Counting the levels of the Cornell potential for strangeonium

In the continuum in three dimensions, H = −2∇² + V(r), in GeV and GeV⁻¹, for two quarks of mass 0.5, with V(r) = −0.4/r + 0.15r. For E = 3, 2.5 and 1.9, limit the number N(ℓ) of levels below E with angular momentum ℓ, and the total Σ(2ℓ + 1)N(ℓ).

Limits and their constants are rounded outwards to the digits shown (lower ones down, upper ones up), before being turned into whole counts. The tables' limits and the percentages come from the printed numbers.

In t = ln r, N(ℓ) counts the levels of −d²/dt² − q below −λ², where λ = ℓ + ½ and q = r²(E − V)/2. At E = 3, q = 0.025r(8 + 60r − 3r²), which peaks at r ≈ 13 and vanishes at 20.1. As q ≤ 91.57 ≤ 10.5², only ℓ ≤ 9 can count (Hardy). Each nodal interval needs its own share of ∫q₊^p dt, where q₊ = max(q, 0) (Bargmann for p = 1, otherwise Glaser–Martin–Grosse–Thirring):
∫q₊ dt ≈ 104.01, times 1/2, gives N ≤ 52.01/λ
∫q₊² dt ≈ 6408.0, times 3/16, gives N ≤ 1202/λ³
∫q₊⁴ dt ≈ 3.7052×10⁷, times 945/8192, gives N ≤ 4275000/λ⁷
∫√q₊ dt ≈ 17.046, times 2/π, gives N ≤ 10.86, as V is monotonic (Calogero–Cohn)
Solvable wells in t, with y ∝ r^b, give both limits. Morse's c + A(2y − y²) has ⌈(√A − √(λ² − c))/|b| − ½⌉ levels. A negative count means none. Interval arithmetic proves:
(a) Aimed at ℓ = 0, y = (r/13)² allows q ≥ 89(2y − y²), so N ≥ ⌈4.216 − λ/2⌉.
(b) Aimed at ℓ = 0, y = (r/13)^(3/2) allows q ≤ 0.01 + 93(2y − y²), so N ≤ ⌈5.930 − 2√(λ² − 0.01)/3⌉.
The table has the three integral limits that depend on λ, which are to be rounded down, and the lettered ones, which are to be rounded up. Then come the range that all the limits prove, Calogero and Cohn's included, and the true N from a validated node count.
ℓ | p=1 | p=2 | p=4 | (a) | (b) | proved | N
0 | 104.1 | 9620 | 548000000 | 3.96 | 5.61 | 4–6 | 5
1 | 34.7 | 357 | 251000 | 3.46 | 4.94 | 4–5 | 5
2 | 20.9 | 76.93 | 7010 | 2.96 | 4.27 | 3–5 | 4
3 | 14.9 | 28.1 | 665 | 2.46 | 3.60 | 3–4 | 3
4 | 11.6 | 13.2 | 115 | 1.96 | 2.94 | 2–3 | 3
5 | 9.46 | 7.23 | 28.1 | 1.46 | 2.27 | 2–3 | 2
6 | 8.01 | 4.38 | 8.73 | 0.96 | 1.60 | 1–2 | 2
7 | 6.94 | 2.85 | 3.21 | 0.46 | 0.94 | 1 | 1
8 | 6.12 | 1.96 | 1.34 | −0.04 | 0.27 | 0–1 | 1
9 | 5.48 | 1.41 | 0.62 | −0.54 | −0.40 | 0 | 0
The total, 168, is bracketed by 4 + 12 + 15 + 21 + 18 + 22 + 13 + 15 = 120 and 6 + 15 + 25 + 28 + 27 + 33 + 26 + 15 + 17 = 192. For ℓ ≤ 9, Bargmann alone allows 993, and all the integrals 426. Numerically, as λ rises from ½, N drops at λ ≈ 1.59, 3.41, 5.20, 6.96 and 8.71. These have Σλ ≈ 25.87 and Σλ³ ≈ 1182, which are 50% and 98% of their Lieb–Thirring limits, 52.01 and 1202.

At E = 2.5, q = 0.025r(8 + 50r − 3r²), which peaks at r ≈ 11 and vanishes at 16.8. As q ≤ 53.68 ≤ 7.5², only ℓ ≤ 6 can count. The integrals are about 61.220, 2207.9, 4384600 and 13.174, so N ≤ 30.61/λ, 414.0/λ³, 505800/λ⁷ and 8.39.
(a) Aimed at ℓ = 0, y = (r/11)² allows q ≥ 53(2y − y²), so N ≥ ⌈3.140 − λ/2⌉.
(b) Aimed at ℓ = 0, y = (r/11)^(3/2) allows q ≤ 0.01 + 55(2y − y²), so N ≤ ⌈4.445 − 2√(λ² − 0.01)/3⌉.
ℓ | p=1 | p=2 | p=4 | (a) | (b) | proved | N
0 | 61.3 | 3320 | 64800000 | 2.89 | 4.12 | 3–5 | 4
1 | 20.5 | 123 | 29700 | 2.39 | 3.45 | 3–4 | 3
2 | 12.3 | 26.5 | 829 | 1.89 | 2.78 | 2–3 | 3
3 | 8.75 | 9.66 | 78.7 | 1.39 | 2.12 | 2–3 | 2
4 | 6.81 | 4.55 | 13.6 | 0.89 | 1.45 | 1–2 | 2
5 | 5.57 | 2.49 | 3.33 | 0.39 | 0.78 | 1 | 1
6 | 4.71 | 1.51 | 1.04 | −0.11 | 0.12 | 0–1 | 0
The total, 71, is bracketed by 3 + 9 + 10 + 14 + 9 + 11 = 56 and 5 + 12 + 15 + 21 + 18 + 11 + 13 = 95.

At E = 1.9, q = 0.025r(8 + 38r − 3r²), which peaks at r ≈ 8.5 and vanishes at 12.9. As q ≤ 24.29 ≤ 5.5², only ℓ ≤ 4 can count. The integrals are about 27.958, 454.81, 184690 and 9.0355, so N ≤ 13.98/λ, 85.28/λ³, 21310/λ⁷ and 5.76.
(a) Aimed at ℓ = 0, y = (r/8.5)² allows q ≥ 24(2y − y²), so N ≥ ⌈1.949 − λ/2⌉.
(b) Aimed at ℓ = 0, y = (r/8.5)^(3/2) allows q ≤ 0.01 + 25(2y − y²), so N ≤ ⌈17/6 − 2√(λ² − 0.01)/3⌉.
ℓ | p=1 | p=2 | p=4 | (a) | (b) | proved | N
0 | 27.96 | 683 | 2730000 | 1.69 | 2.51 | 2–3 | 3
1 | 9.32 | 25.3 | 1250 | 1.19 | 1.84 | 2 | 2
2 | 5.60 | 5.46 | 34.92 | 0.69 | 1.17 | 1–2 | 1
3 | 3.995 | 1.99 | 3.32 | 0.19 | 0.51 | 1 | 1
4 | 3.11 | 0.94 | 0.58 | −0.31 | −0.16 | 0 | 0
The total, 21, is bracketed by 2 + 6 + 5 + 7 = 20 and 3 + 6 + 10 + 7 = 26.